Order of two Bloch levels at W in a face-centred cubic lattice with space group Fm3̄m

A particle in the infinite continuum has H = −∇² + V, with

V = −0.8 C₁ + 0.2 C₂
C₁ = cos x cos y cos z
C₂ = cos 2x + cos 2y + cos 2z

Lengths are in units of a/2π and energies of (2πħ/a)²/2m, for a cube of side a. Reciprocal vectors G = (h, j, l) have integer entries that are all even or all odd, and |G|² = h² + j² + l².

At Bloch vectors ±k, with k = (1, 1/2, 0), sector A is even under (x, y, z) → (−x, y, z) and (−x, −y, z), and odd under (z, y, x). Sector B is even under (−x, y, z), and odd under (−z, y, −x) and (x, −y, z). Bound their lowest levels, E_A and E_B, and Δ = E_B − E_A.

Bounds are rounded outwards (lower ones down, upper ones up), and each term in a sum's upper bound is rounded up. Percentages and bounds on Δ come from the printed numbers.

Term by term V ≥ −(0.8×1 + 0.2×3) = −1.4, and subdividing the cell proves V ≥ v = −0.601.

Sector A has symmetrized waves of kinetic energy 1.25, 3.25, 5.25, …, of which six are needed.

function | kinetic energy t | mean square
f₁ = cos x cos(y/2) − cos(y/2) cos z | 1.25 | 1/2
f₂ = cos x cos(3y/2) − cos(3y/2) cos z | 3.25 | 1/2
f₃ = cos 2x cos(y/2) cos z − cos x cos(y/2) cos 2z | 5.25 | 1/4
f₄ = cos 2x cos(3y/2) cos z − cos x cos(3y/2) cos 2z | 7.25 | 1/4
f₅ = cos x cos(5y/2) − cos(5y/2) cos z | 7.25 | 1/2
f₆ = cos 3x cos(y/2) − cos(y/2) cos 3z | 9.25 | 1/2

C₁f₁ = −(1/4) f₁ − (1/4) f₂ + (1/4) f₃ + (1/4) f₄
C₂f₁ = (1/2) f₁ + (1/2) f₂ − f₃ + (1/2) f₅ + (1/2) f₆
Vf₁ = 0.3 f₁ + 0.3 f₂ − 0.4 f₃ − 0.2 f₄ + 0.1 f₅ + 0.1 f₆

So f₁ has energy θ = 1.25 + 0.3 = 1.55, and squared couplings (after normalization) w₂ = 0.3² = 0.09, w₃ = 0.4²/2 = 0.08, w₄ = 0.2²/2 = 0.02, w₅ = 0.1² = 0.01 and w₆ = 0.1² = 0.01. Orthogonal to f₁, H ≥ t + v ≥ 3.25 − 0.601 = 2.649. By the Schur complement, any E below 2.649 with Σ w/(t + v − E) ≤ θ − E is a lower bound. At E = 1.44 the sum is 0.09/1.209 + 0.08/3.209 + 0.03/5.209 + 0.01/7.209 ≤ 0.075 + 0.025 + 0.006 + 0.002 = 0.108, and θ − E = 0.11, so E_A ≥ 1.44. Temple's inequality, with variance Σw = 0.21 and the second level at least 2.649, gives 1.55 − 0.21/1.099 ≥ 1.35. V averages 0.1 in f₂, so f₁ + u f₂ has energy (1.55 + 0.6 u + 3.35 u²)/(1 + u²), and u = −0.16 gives E_A ≤ 1.51.

Sector B starts at t = 1.25, 3.25, 5.25, …, of which six are needed.

function | t | mean square
g₁ = cos x sin(y/2) − sin(y/2) cos z | 1.25 | 1/2
g₂ = cos x sin(3y/2) − sin(3y/2) cos z | 3.25 | 1/2
g₃ = cos 2x sin(y/2) cos z − cos x sin(y/2) cos 2z | 5.25 | 1/4
g₄ = cos 2x sin(3y/2) cos z − cos x sin(3y/2) cos 2z | 7.25 | 1/4
g₅ = cos x sin(5y/2) − sin(5y/2) cos z | 7.25 | 1/2
g₆ = cos 3x sin(y/2) − sin(y/2) cos 3z | 9.25 | 1/2

C₁g₁ = (1/4) g₁ − (1/4) g₂ − (1/4) g₃ + (1/4) g₄
C₂g₁ = (1/2) g₁ − (1/2) g₂ − g₃ + (1/2) g₅ + (1/2) g₆
Vg₁ = −0.1 g₁ + 0.1 g₂ − 0.2 g₄ + 0.1 g₅ + 0.1 g₆

Here θ = 1.25 − 0.1 = 1.15, and w₂ = 0.1² = 0.01, w₄ = 0.2²/2 = 0.02, w₅ = 0.1² = 0.01 and w₆ = 0.1² = 0.01. E must stay below 3.25 − 0.601 = 2.649. At E = 1.136 the sum is 0.01/1.513 + 0.03/5.513 + 0.01/7.513 ≤ 0.0067 + 0.0055 + 0.0014 = 0.0136, and θ − E = 0.014, so E_B ≥ 1.136. Temple's inequality, with variance Σw = 0.05, gives 1.15 − 0.05/1.499 ≥ 1.116. V averages 0.1 in g₂, so g₁ + u g₂ has energy (1.15 + 0.2 u + 3.35 u²)/(1 + u²), and u = −0.045 gives E_B ≤ 1.146.

So far −0.374 ≤ Δ ≤ −0.294, which already puts B lower. Now let P project on a sector's n functions of least kinetic energy, listed above or not. Ritz's upper bound ignores the rest. Schur's lower bound keeps the couplings to them, but lowers V to −0.601 among them. Aronszajn's lowers W = V + 0.601 ≥ 0 to WP(PWP)⁻¹PW, and also bounds the second level, which Temple's inequality needs.

sector | n | Ritz (upper) | Schur | Aronszajn | Temple | (upper − best lower)/splitting | time
A | 1 | 1.550 | 1.443 | 1.453 | 1.382 | 28% | 5 ms
A | 3 | 1.4847 | 1.4803 | 1.4803 | 1.4710 | 1.3% | 5 ms
A | 8 | 1.480893 | 1.480832 | 1.480833 | 1.480516 | 0.018% | 4 ms
A | 18 | 1.48083668 | 1.48083657 | 1.48083657 | 1.48083537 | 3.2×10⁻⁵% | 5 ms
B | 1 | 1.150 | 1.136 | 1.136 | 1.117 | 4.1% | 4 ms
B | 3 | 1.1455 | 1.1393 | 1.1394 | 1.1287 | 1.8% | 4 ms
B | 8 | 1.140105 | 1.140093 | 1.140093 | 1.140040 | 0.0035% | 4 ms
B | 18 | 1.14009446 | 1.14009439 | 1.14009439 | 1.14009379 | 2.1×10⁻⁵% | 5 ms

Hence −0.34074229 ≤ Δ ≤ −0.34074211, and B is lower. Among all the levels at this k (uncertified), E_A is band 4 and E_B is band 3.

First-order perturbation theory gives Δ = −0.4. Second order gives 1.55 − 0.09/2 − 0.08/4 − 0.03/6 − 0.01/8 ≈ 1.47875 for A, which is provably too low, by about 0.61% of |Δ|. For B it gives 1.15 − 0.01/2 − 0.03/6 − 0.01/8 ≈ 1.13875, which is provably too low, by about 0.39% of |Δ|.

Against E_B ≈ 1.140094397 (from a more precise calculation), at n = 8 the Ritz value, 1.140104323, is 0.000009926 too high and the Schur bound, 1.140093727, is 0.000000670 too low. The omitted part of the state has mean kinetic energy 15 and mean potential 0.26 (uncertified), where the bound assumes −0.601. Giving every omitted function the least of their kinetic energies, 13.25, makes the Schur bound 1.140092140, which multiplies its error by 3.4. Using the floor −1.4 instead makes the Schur bound 1.140093026, which multiplies its error by 2.0.